Lower bounds from spin-reflection positivity for a 16-site piece of the square lattice in the attractive Hubbard model

The sites, with one orbital each, lie on a square grid:

 1   2   3   4   5   6
 7       8   9      10
11  12  13  14  15  16

The 19 nearest-neighbour bonds are 1–2–3–4–5–6, 8–9, 11–12–13–14–15–16, 1–7, 3–8, 4–9, 6–10, 7–11, 8–13, 9–14 and 10–16. The Hamiltonian is H = −Σ tᵢⱼhᵢⱼ + U Σ nᵢ↑nᵢ↓, where hᵢⱼ = Σσ (c†ᵢσ cⱼσ + h.c.) hops along a bond. The hopping tᵢⱼ is −0.2 on the diagonals 2–7, 2–8, 3–9, 4–8, 5–9, 5–10, 7–12, 8–12, 8–14, 9–13, 9–15 and 10–15, and 1 on the other bonds, with U = −1.

E(N) is the lowest energy of this finite lattice model with N electrons. We certify E(4) and its even neighbours.

Bounds are rounded outwards (lower ones down, upper ones up), unless marked ≈. Differences and percentages come from the printed numbers, and errors marked < are rounded up.

Every multiplet of 4 electrons has a state with two of each spin. Its amplitudes form a 120×120 matrix W, indexed by the up and down occupations a and b. H acts as L(W) = TW + WT + D∘W, where T is the one-body operator for two spinless fermions, ∘ multiplies entries and D(a, b) = −a·b. So D is minus a Gram matrix.

Replacing a Hermitian W by |W| can't raise that term and changes no other, so some lowest state has W₀ ⪰ 0 (Lieb). If W ≻ 0 and L(W) ⪰ eW, then E(4) tr(W₀W) = tr(W₀L(W)) ≥ e tr(W₀W). This matrix form of Barta's bound needs only 120×120 factorizations for 14,400 amplitudes. The one-electron levels are −2.307, −1.802, −1.681, −1.605, −1.247, −0.964, −0.747, −0.445, −0.147, 0.445, 0.664, 1.247, 1.752, 1.802, 1.995 and 3.039. W = 1 has L(W) = 2T − 2, so the lowest two give e ≈ 2×(−4.109) − 2 = −10.218. The best determinant found gives −8.63827 and a converged Lanczos vector −8.72380. Errors below are measured from the latter, as shares of the correlation energy between the two, 0.08553.

The matrix exp(−βT) is a number-projected BCS state, and multiplying its entries by exp(−gD), a Gutzwiller factor, keeps it positive. With tr W² = 1 and δ = 10⁻⁷ added to the diagonal, the largest e and the Rayleigh quotient bracket E(4) (a dash is below −100):

β | g = 0 | g = 0.05 | g = 0.1 | g = 0.2 | g = 0.3
0.3 | [−9.44, −5.9] | [−9.46, −5.8] | [−9.48, −5.7] | [−9.53, −5.4] | [−9.57, −5.1]
0.5 | [−9.19, −7.0] | [−9.21, −6.9] | [−9.24, −6.8] | [−9.29, −6.6] | [−9.34, −6.4]
0.7 | [−12.3, −7.6] | [−9.07, −7.5] | [−9.09, −7.5] | [−9.14, −7.3] | [−9.19, −7.1]
1.5 | [–, −8.34] | [−27, −8.35] | [−11.6, −8.35] | [−8.89, −8.31] | [−8.93, −8.21]
3 | [–, −8.54] | [−37, −8.56] | [−19, −8.58] | [−12.0, −8.59] | [−10.5, −8.55]
10 | [–, −8.61] | [−61, −8.642] | [−41, −8.663] | [−31, −8.680] | [−26, −8.661]

The best lower bound here, at β = 1.5 and g = 0.2, errs by 194%, and the best upper bound, at β = 10 and g = 0.2, by 51%. The latter state's own lower bound is worse than that of W = 1. Lanczos vectors grown from W = 1 needn't be positive, so δ is tuned for their lower bounds.

steps | least eigenvalue of W | δ | E(4) ≥ | error | E(4) ≤ | error
4 | −0.03 | 0.1 | −9.26 | 627% | −7.669 | >1000%
8 | −0.009 | 0.1 | −8.96 | 276% | −8.555 | 197%
12 | −0.02 | 0.3 | −9.17 | 522% | −8.664 | 70%
16 | −0.001 | 0.03 | −9.29 | 662% | −8.7200 | 4.4%
24 | −8×10⁻⁵ | 0.003 | −8.791 | 79% | −8.72378 | 0.023%
32 | 8×10⁻⁶ | 3×10⁻⁵ | −8.7252 | 1.6% | −8.72380 | <0.02%

After 72 Lanczos steps, W's eigenvalues begin 0.973, 0.145, 0.102, 0.081 and 0.058. With δ = 10⁻⁷ it proves −8.72381 ≤ E(4) ≤ −8.72380, in 0.06 s. Other sectors go the same way.

N | size of W | free electrons | E(N) ≥ | E(N) ≤ | E(N) − E(N − 2)
2 | 16 | −4.614 | −4.7835 | −4.7834 | –
4 | 120 | −8.218 | −8.7239 | −8.7238 | [−3.9405, −3.9403]
6 | 560 | −11.580 | −12.3954 | −12.3953 | [−3.6716, −3.6714]

So at N = 4 the next pair costs 0.2687 to 0.2691 more than the last, against 0.242 for free electrons.